Adding strictly correlated electrons to 6 sites of a triangular lattice

A finite lattice model has any number of electrons, at most one per site. Along two unit vectors at 60°, the sites are A (3,0), B (2,1), C (0,2), D (1,2), E (2,2), F (0,3):

      A
     B
  C D E
   F

The screened pair energy 200 exp(−r/2)/r is rounded to w = 121, 49, 37, 20, 15 at squared distances r² = 1, 3, 4, 7, 9. For 0 ≤ x ≤ 0.9 the mean occupations are ρ = A x, B 0.4, C 0.9, D 0.6, E 0.1 + x, F 0.6. A plan is a mixture of configurations (lists of occupied sites) with these means, and V(x) is the least mean repulsion of any plan.

The pair energies are
    B  C   D   E   F
A 121 20  37  49  15
B     49 121 121  37
C        121  37 121
D            121 121
E                 49

Lower bounds. For a potential u on the sites, let c be the least of repulsion minus summed u over the 64 configurations. Averaging over a plan gives V(x) ≥ c + Σ u_i ρ_i(x), a line of slope u_A + u_E. Each u below is optimal at the stated x, and a configuration that attains c is in brackets.
1. At x = 0, u = (52, 158, 242, 314, 158, 242) has c = 173 − 608 = −435 (ADF) and Σuρ = 630.4 + 210x, so V ≥ 195.4 + 210x.
2. At x = 0.9, u = (205, 328, 299, 400, 268, 306) has c = 619 − 1406 = −787 (ABCEF) and Σuρ = 850.7 + 473x, so V ≥ 63.7 + 473x.
3. Lines 1 and 2 cross at x ≈ 0.50, where u = (106, 229, 279, 361, 217, 267) has c = 385 − 963 = −578 (ACDE) and Σuρ = 741.2 + 323x, so V ≥ 163.2 + 323x.
4. Lines 1 and 3 cross at x ≈ 0.28, where u = (89, 195, 262, 334, 190, 257) has c = 435 − 942 = −507 (ACDF) and Σuρ = 687.4 + 279x, so V ≥ 180.4 + 279x.
5. Lines 2 and 3 cross at x ≈ 0.66, where u = (173, 296, 279, 368, 224, 274) has c = 363 − 1022 = −659 (ABCF) and Σuρ = 777.1 + 397x, so V ≥ 118.1 + 397x.
6. Lines 1 and 4 cross at x ≈ 0.22, where u = (72, 173, 262, 329, 173, 257) has c = 435 − 920 = −485 (ACDF) and Σuρ = 673.9 + 245x, so V ≥ 188.9 + 245x.
7. Lines 3 and 4 cross at x ≈ 0.39, where u = (96, 209, 269, 341, 197, 257) has c = 435 − 963 = −528 (ACDF) and Σuρ = 704.2 + 293x, so V ≥ 176.2 + 293x.
8. Lines 3 and 5 cross at x ≈ 0.61, where u = (166, 289, 279, 361, 217, 267) has c = 363 − 1001 = −638 (ABCF) and Σuρ = 765.2 + 383x, so V ≥ 127.2 + 383x.
9. Lines 2 and 5 cross at x ≈ 0.72, where u = (205, 328, 311, 400, 256, 306) has c = 763 − 1550 = −787 (ABCDF) and Σuρ = 860.3 + 461x, so V ≥ 73.3 + 461x.
10. Lines 1 and 6 cross at x ≈ 0.19, where u = (57, 158, 247, 314, 158, 242) has c = 178 − 618 = −440 (ACD) and Σuρ = 634.9 + 215x, so V ≥ 194.9 + 215x.
11. Lines 3 and 7 cross at x ≈ 0.43, where u = (96, 219, 279, 351, 207, 267) has c = 435 − 993 = −558 (ACDF) and Σuρ = 730.2 + 303x, so V ≥ 172.2 + 303x.

Upper bounds. At both ends, and wherever the highest line changes, a plan attains it:
x = 0: 0.4 BCF + 0.3 CD + 0.1 CDE + 0.1 CDF + 0.1 DF costs 0.4·207 + 0.3·121 + 0.1·279 + 0.1·363 + 0.1·121 = 195.4.
Lines 1 and 10, x = 0.5/5 = 0.1: 0.4 BCF + 0.2 CD + 0.2 CDE + 0.1 ADF + 0.1 CDF costs 0.4·207 + 0.2·121 + 0.2·279 + 0.1·173 + 0.1·363 = 216.4.
Lines 10 and 6, x = 6/30 = 0.2: 0.4 BCF + 0.3 CDE + 0.1 ACD + 0.1 ADF + 0.1 CDF costs 0.4·207 + 0.3·279 + 0.1·178 + 0.1·173 + 0.1·363 = 237.9.
Lines 6 and 4, x = 8.5/34 = 0.25: 0.4 BCF + 0.35 CDE + 0.1 ACDF + 0.1 ADF + 0.05 ACD costs 0.4·207 + 0.35·279 + 0.1·435 + 0.1·173 + 0.05·178 = 250.15.
Lines 4 and 7, x = 4.2/14 = 0.3: 0.3 BCF + 0.3 CDE + 0.1 ACD + 0.1 ACDF + 0.1 ACEF + 0.1 BDF costs 0.3·207 + 0.3·279 + 0.1·178 + 0.1·435 + 0.1·291 + 0.1·279 = 264.1.
Lines 7 and 11, x = 4/10 = 0.4: 0.3 ACEF + 0.2 BCD + 0.2 CDE + 0.1 ACDF + 0.1 BCF + 0.1 BDF costs 0.3·291 + 0.2·291 + 0.2·279 + 0.1·435 + 0.1·207 + 0.1·279 = 293.4.
Lines 11 and 3, x = 9/20 = 0.45: 0.35 ACEF + 0.25 BCD + 0.15 CDE + 0.1 ACDF + 0.1 BDF + 0.05 BCEF costs 0.35·291 + 0.25·291 + 0.15·279 + 0.1·435 + 0.1·279 + 0.05·414 = 308.55.
Lines 3 and 8, x = 36/60 = 0.6: 0.3 ACDE + 0.2 ACEF + 0.2 BCEF + 0.1 ACDF + 0.1 BCD + 0.1 BDF costs 0.3·385 + 0.2·291 + 0.2·414 + 0.1·435 + 0.1·291 + 0.1·279 = 357.
Lines 8 and 5, x = 9.1/14 = 0.65: 0.4 ACDE + 0.25 BCEF + 0.1 ACDF + 0.1 ACEF + 0.1 BDF + 0.05 ABCF costs 0.4·385 + 0.25·414 + 0.1·435 + 0.1·291 + 0.1·279 + 0.05·363 = 376.15.
Lines 5 and 9, x = 44.8/64 = 0.7: 0.4 ACDE + 0.3 BCEF + 0.1 ABDF + 0.1 ACDF + 0.1 ACEF costs 0.4·385 + 0.3·414 + 0.1·452 + 0.1·435 + 0.1·291 = 396.
Lines 9 and 2, x = 9.6/12 = 0.8: 0.4 ACDE + 0.2 BCEF + 0.1 ABCEF + 0.1 ABDF + 0.1 ACDEF + 0.1 ACEF costs 0.4·385 + 0.2·414 + 0.1·619 + 0.1·452 + 0.1·691 + 0.1·291 = 442.1.
x = 0.9: 0.4 ACDE + 0.3 ABCEF + 0.1 ACDEF + 0.1 ADEF + 0.1 BCEF costs 0.4·385 + 0.3·619 + 0.1·691 + 0.1·392 + 0.1·414 = 489.4.
Mixing neighbouring plans attains it in between, so V is exact throughout. Its greatest sag below its end-to-end chord is 34.4, and relative to that the largest gap was 71% with 2 lines, 14% with 3, 12% with 4, 3.7% with 5 or 6, 2.9% with 7 or 8, 1.2% with 9 and 0.97% with 10.

At a kink two potentials are optimal, so their difference stops a combination of counts n from fluctuating:
x | slope | in every optimal plan
0.1 | 210 → 215 | n(AC) = 1
0.2 | 215 → 245 | n(ABCDEF) = 3
0.25 | 245 → 279 | 22n(B) + 17n(AE) + 5n(D) = 22, and also n(ABE) = 1
0.3 | 279 → 293 | 2n(B) + n(ACDE) = 3
0.4 | 293 → 303 | n(BCDEF) = 3
0.45 | 303 → 323 | n(ABDE) = 2
0.6 | 323 → 383 | n(AB) = 1
0.65 | 383 → 397 | n(ABDEF) = 3
0.7 | 397 → 461 | n(ABCDEF) = 4
0.8 | 461 → 473 | n(E) − n(C) = 0
For any bias b between 397 and 461, V(x) − bx is least at x = 0.7. Of the slope's overall rise of 263, the kinks where the total number is sharp carry 30 at x = 0.2 (three electrons) and 64 at x = 0.7 (four electrons).